Bounds on the barrier to linearity of H₂Br⁺

H₂Br⁺ lies in the yz plane, with z pointing from Br along the bisector of its two equal bonds. The geometries, and the symmetries whose lowest states are wanted, are (each labelled in its own group):
∠HBrH | Br–H | state | configuration
93° | 1.45 Å | ¹A₁ in C₂v | 8a₁² 4b₂² 9a₁² 4b₁²
160° | 1.48 Å | ¹A₁ in C₂v | 8a₁² 4b₂² 9a₁² 4b₁²
180° | 1.46 Å | ¹Ag in D₂h | 6ag² 3b₂u² 3b₁u² 3b₃u²

At each geometry Ĥ is the Coulomb Hamiltonian of 8 electrons (28 more are frozen) in 6 orbitals: the highest occupied orbitals of restricted Hartree–Fock in cc-pVTZ, and the virtual combinations that complete the STO-3G space by largest overlap. Its rounded integrals define a finite-basis problem, not the continuum one. Bound the energy differences, in mEh, from k Lanczos steps on each Hartree–Fock (HF) determinant. Bounds are rounded outwards. Widths are taken from the printed bounds; other table entries, intermediate steps and diagnostics use unrounded values.

As exceptions, Ritz differences, bounds on differences and percentages based on them come from bounds that are already rounded. The percentage after “at least” is rounded down.

Count each spectrum from its own HF energy (−2573.273 Eh at 93°), so that the first Lanczos element is a₁ = 0. Later diagonal elements are a_k, and off-diagonal ones b_k. β is the second level rounded down, proved by an untimed Cholesky factorization of the whole matrix with its lowest state lifted. Percentages are the largest uncertified weights of excitations.
∠HBrH | HF energy | states | second level | β | largest part of b₁² | b₁ | a₂ | b₂
93° | 0 | 37 | 53% 9a₁ → 10a₁ | 539 | 28% 4b₂ 9a₁ → 5b₂ 10a₁ | 202.48 | 1387.46 | 472.52
160° | 92.41155 | 37 | 92% 9a₁ → 10a₁ | 213 | 28% 4b₂² → 10a₁² | 190.35 | 1395.96 | 522.95
180° | 114.71445 | 25 | 42% 3b₃u² → 7ag² | 575 | 39% 3b₂u² → 7ag² | 177.19 | 1490.17 | 528.81

The lowest Ritz value U is an upper bound, and Temple's U − σ²/(β − U) a lower one. Lehmann's, the best from the same moments, is the lowest level after adding the diagonal element that makes β an eigenvalue. Take k = 2. At 93°, U = 1387.46/2 − √(1387.46²/4 + 202.48²) ≈ −28.95, with the residual σ = 472.52×28.95/√(202.48² + 28.95²) = 66.88, so Temple gives −28.95 − 66.88²/567.95 ≈ −36.9. Lehmann's extra element is 539 + 472.52²/(1387.46 − 539 + 202.48²/539) = 780.5, which gives −35.7. At 180°, U = 1490.17/2 − √(1490.17²/4 + 177.19²) ≈ −20.78, with the residual σ = 528.81×20.78/√(177.19² + 20.78²) = 61.59, so Temple gives −20.78 − 61.59²/595.78 ≈ −27.2. Lehmann's extra element is 575 + 528.81²/(1490.17 − 575 + 177.19²/575) = 863.4, which gives −26.2.

To enclose the difference between 180° and 93° (uncertified, 122.5), start from that of the HF energies, add a bound on the first one's correlation energy, and subtract the opposite bound on the second's. The correlation energies shown use Lehmann's bound:
k | ms | correlation, 93° | correlation, 180° | Ritz difference (no bound) | Temple | Lehmann | width/difference
1 | 0.7 | [−76.1, 0] | [−54.7, 0] | 114.7 | [60.0, 190.9] | [60.0, 190.9] | 1.1
2 | 1 | [−35.7, −28.9] | [−26.2, −20.7] | 122.9 | [116.4, 131.0] | [117.4, 129.8] | 0.10
3 | 1 | [−31.83, −31.10] | [−24.2, −22.9] | 122.91 | [120.91, 123.78] | [121.61, 123.65] | 0.017
4 | 1 | [−31.51, −31.34] | [−23.80, −23.58] | 122.47 | [122.12, 122.74] | [122.25, 122.65] | 0.0033
6 | 2 | [−31.458, −31.452] | [−23.693, −23.688] | 122.48 | [122.471, 122.487] | [122.473, 122.485] | 9.8×10⁻⁵

Against the uncertified −31.455 and −23.690, the printed upper bounds at k = 4 are off by 0.115 and 0.11, which cancel to 0.005 in their difference. In the enclosure they add, along with Lehmann's 0.055 and 0.11, to 0.39 before its own rounding. The first row to prove that 180° lies above 93° is k = 1. Correlation within this space raises the difference by at least 6.7%.

∠HBrH | largest weights (uncertified) | correlation, k = 6 | above 93° | kJ/mol | CCSD(T), kJ/mol
93° | 97% RHF | [−31.458, −31.452] | 0 | 0 | 0
160° | 97% RHF | [−29.40, −29.27] | [94.463, 94.600] | [248.01, 248.38] | 225.9
180° | 98% RHF and 1.3% 3b₂u² → 7ag² | [−23.693, −23.688] | [122.473, 122.485] | [321.55, 321.59] | 280.1

No other symmetry of the same spin in this space falls below these bounds. So in this model any path from 93° through the 180° geometry climbs at least 321.55 kJ/mol; other paths are not bounded. The last column, uncertified, correlates the valence electrons in all of cc-pVTZ. It puts 180° 13% below the middle of its interval, an effect of the small space that the bounds do not cover.